A ring of 24 squares around 1/2 of a flux quantum

A B C D E F G
H I J ○ K L M
N O P Q R S ·
T U V W X · ·

A flux f = 1/2 threads the hole ○, and the lettered unit squares are field-free, with Neumann walls. Bound the lowest eigenvalue λ₁ of the continuum magnetic Laplacian.

Bounds, including those on the difference between two levels, are rounded outwards (lower ones down, upper ones up). Gaps and that difference come from the printed bounds.

For an upper bound, let ψ have constant modulus, and let its phase change only across the strips from the hole to the outside: D of length 1; QW of length 2; HIJ and KLM of length 3. They add like resistors, to Σ1/length = 13/6, so λ₁ ≤ π²/(24×13/6) ≤ 0.190.

From below, split ψ into its means on the squares and a remainder, which costs at least π². That gives 1/λ₁ ≤ 1/a + 1/π², where a is the lowest level of the squares' graph Laplacian, with the phase π on PQ and VW. Less 0.0503, that matrix has these Gaussian pivots:

square | neighbours | diagonal | pivot
A | B H | 1.9497 | 1.950
B | A C I | 2.9497 | 2.437
C | B D J | 2.9497 | 2.539
D | C E | 1.9497 | 1.556
E | D F K | 2.9497 | 2.307
F | E G L | 2.9497 | 2.516
G | F M | 1.9497 | 1.552
H | A I N | 2.9497 | 2.305
I | B H J O | 3.9497 | 2.766
J | C I P | 2.9497 | 1.828
K | E L R | 2.9497 | 2.405
L | F K M S | 3.9497 | 2.825
M | G L | 1.9497 | 0.686
N | H O T | 2.9497 | 2.356
O | I N P U | 3.9497 | 2.772
P | J O Q V | 3.9497 | 2.717
Q | P R W | 2.9497 | 2.582
R | K Q S X | 3.9497 | 2.962
S | L R | 1.9497 | 0.641
T | N U | 1.9497 | 1.367
U | O T V | 2.9497 | 1.309
V | P U W | 2.9497 | 1.144
W | Q V X | 2.9497 | 1.102
X | R W | 1.9497 | 0.00099

All 24 are positive, so a > 0.0503 and λ₁ ≥ 0.0500. On Crouzeix–Raviart triangles of diameter h:

h | edges | Liu's bound | linear Ritz | gap/Ritz | time
1 | 157 | 0.0538 | 0.0660 | 18% | 20 ms
1/2 | 602 | 0.0570 | 0.0619 | 7.9% | 50 ms
1/4 | 2356 | 0.0584 | 0.0604 | 3.3% | 90 ms
1/8 | 9320 | 0.05897 | 0.05974 | 1.3% | 0.5 s

Given Liu's bound on a higher level, Lehmann–Goerisch with quartic elements encloses two.

f | graph bound | given | λ₁ | λ₂ | strips' bound
1/16 | 0.00111 | λ₃ ≥ 0.528 | 0.001349 to 0.001350 | 0.1894 to 0.1895 | π²/3328 ≤ 0.00297
1/8 | 0.00445 | λ₃ ≥ 0.533 | 0.005356 to 0.005357 | 0.1824 to 0.1825 | π²/832 ≤ 0.0119
1/4 | 0.0172 | λ₃ ≥ 0.548 | 0.02072 to 0.02073 | 0.1580 to 0.1581 | π²/208 ≤ 0.0475
3/8 | 0.0362 | λ₃ ≥ 0.564 | 0.04320 to 0.04322 | 0.1271 to 0.1272 | 9π²/832 ≤ 0.107
7/16 | 0.0455 | λ₃ ≥ 0.568 | 0.05415 to 0.05416 | 0.1137 to 0.1138 | 49π²/3328 ≤ 0.146
1/2 | 0.0500 | λ₃ ≥ 0.57 | 0.05934 to 0.05936 | 0.1077 to 0.1078 | π²/52 ≤ 0.190

At f = 1/2 they avoid crossing by 0.0483 to 0.0485, and the lower quartic state has these probabilities, in percent and uncertified:

5.9 4.8 2.6 0.3 0.6 1.6 2.0
6.3 5.5 4.2   ○ 1.8 2.1 2.2
6.9 6.4 5.6 4.7 3.5 3.0   ·
7.3 6.8 6.1 5.3 4.5   ·   ·